A particle in a floor plan of eleven rectangles

· · · A · ·
· · · B C D
E · · F G ·
H I J K · ·

The columns are 2, 2, 1, 3, 3 and 3 wide, and the rows, from the top, 2, 2, 1 and 2 high. Bound the lowest eigenvalue λ of the continuum −∇² in the lettered region, with ψ = 0 on its walls. Then bound the probabilities of some well-occupied rectangles.

Bounds, including those on probabilities, are rounded outwards (lower ones down, upper ones up). Gaps and the probabilities' ranges come from the printed bounds.

Enlarging the region lowers λ, so the enclosing 14×7 box gives λ ≥ π²(1/196 + 1/49) ≥ 0.2517. Rounding it into a disc of the same area 48 also lowers it (Faber–Krahn), so λ ≥ 2.4048²π/48 ≥ 0.3785. Along a wall-to-wall chord of length ℓ, the kinetic energy is at least π²/ℓ² per unit probability. Summed over the axis-parallel chords through a point, 1/ℓ² is 1/81 + 1/49 = 130/3969 in B; 1/64 + 1/49 = 113/3136 in K; 1/49 + 1/36 = 85/1764 in F; 1/81 + 1/9 = 10/81 in C; 1/64 + 1/9 = 73/576 in H; 1/49 + 1/9 = 58/441 in A; and no less in D, E, G, I and J. So λ ≥ 130π²/3969 ≥ 0.3232.

The inscribed 3×7 rectangle ABFK gives λ ≤ 58π²/441 ≤ 1.299. A better trial state mixes the normalized ground states of three rectangles, each extended by zero: u₁ on ABFK (3×7, level 1.299), u₂ on BCFG (6×3, level 1.371) and u₃ on HIJK (8×2, level 2.622). Where they overlap, (∫uᵢuⱼ, ∫∇uᵢ·∇uⱼ) is (0.479, 0.228) for u₁u₂; (0.121, 0.0432) for u₁u₃. These are rounded to the safe side, and ψ = 10u₁ + 8u₂ + u₃ has ∫ψ² ≥ 244.06 and ∫|∇ψ|² ≤ 257.61, so λ ≤ 1.056.

Hersch's method gives each shared edge its own number p, and adds p∫ψ² over that edge to the energy on one side and −p∫ψ² on the other, which changes nothing in total. Each rectangle then separates into intervals with these Robin coefficients at their ends (∞ at walls), and λ is at least the lowest rectangle's level. The table gives each interval's two coefficients and its ground state, with rounded constants and coordinates measured within the rectangle, and adds up the exact levels, each rounded down.

rectangle | x ends: ground state | y ends: ground state | level ≥
A | (∞, ∞): sin(πx/3) | (−0.6, ∞): sinh(0.395(2−y)) | 1.096 − 0.157 = 0.939
B | (∞, 0.5): sin(0.725x) | (0.1, 0.6): cos(0.522y − 0.19) | 0.525 + 0.272 = 0.797
C | (−0.5, 1.2): sinh(0.476(3−x) + 0.42) | (0.5, ∞): sin(1.01(2−y)) | −0.227 + 1.028 = 0.801
D | (−1.2, ∞): sinh(1.20(3−x)) | (∞, ∞): sin(πy/2) | −1.436 + 2.467 = 1.031
E | (∞, ∞): sin(πx/2) | (−1.5, ∞): sinh(1.29(1−y)) | 2.467 − 1.659 = 0.808
F | (∞, 0.7): sin(0.770x) | (0.4, −0.1): cos(0.486y − 0.69) | 0.592 + 0.236 = 0.828
G | (−0.7, ∞): sinh(0.676(3−x)) | (∞, −0.5): sin(1.17y) | −0.458 + 1.358 = 0.900
H | (∞, −0.9): sinh(0.839x) | (∞, 1.5): sin(1.23y) | −0.705 + 1.507 = 0.802
I | (0.9, −1.2): cosh(1.20x + 0.97) | (∞, ∞): sin(πy/2) | −1.447 + 2.467 = 1.020
J | (1.2, −1.2): exp(1.2x) | (∞, ∞): sin(πy/2) | −1.440 + 2.467 = 1.027
K | (1.2, ∞): sin(0.843(3−x)) | (∞, −0.4): sin(0.380y) | 0.710 + 0.144 = 0.854

Hence λ ≥ 0.797, set by B. Subdividing tightens this. Each row below uses the optimal p on its grid for the lower bound, and Rayleigh–Ritz with piecewise biquadratic functions for the upper one. Graded parts grow as 1:3:5:… from both ends.

parts per side | numbers p | functions | lower | upper | gap/upper | time
1 | 11 | 23 | 0.826 | 0.946 | 13% | 9 ms
2 equal | 66 | 133 | 0.862 | 0.928 | 7.1% | 20 ms
4 equal | 308 | 617 | 0.888 | 0.921 | 3.6% | 40 ms
8 equal | 1320 | 2641 | 0.903 | 0.919 | 1.7% | 0.2 s
8 graded | 1320 | 2641 | 0.9099 | 0.9168 | 0.75% | 0.1 s
16 graded | 5456 | 10913 | 0.9145 | 0.9166 | 0.23% | 0.6 s

The certificate's 0.797 closes 78% of the gap between Faber–Krahn's 0.3785 and the upper bound 0.9166.

Add a potential ±v where the ground state has probability P. As a trial state it gives λ(±v) ≤ λ ± vP, so with λ ≤ 0.9166, Hersch's lower bounds on λ(+v) and λ(−v) confine P.

place | v | λ(+v) ≥ | λ(−v) ≥ | proved range of P | best trial state
B | 0.2 | 1.0039 | 0.8126 | 43.6% to 52.0% | 48.0%
F | 0.2 | 0.9513 | 0.8702 | 17.3% to 23.2% | 20.2%
C | 0.2 | 0.9371 | 0.8821 | 10.2% to 17.3% | 13.5%
K | 0.2 | 0.9283 | 0.8935 | 5.8% to 11.6% | 8.5%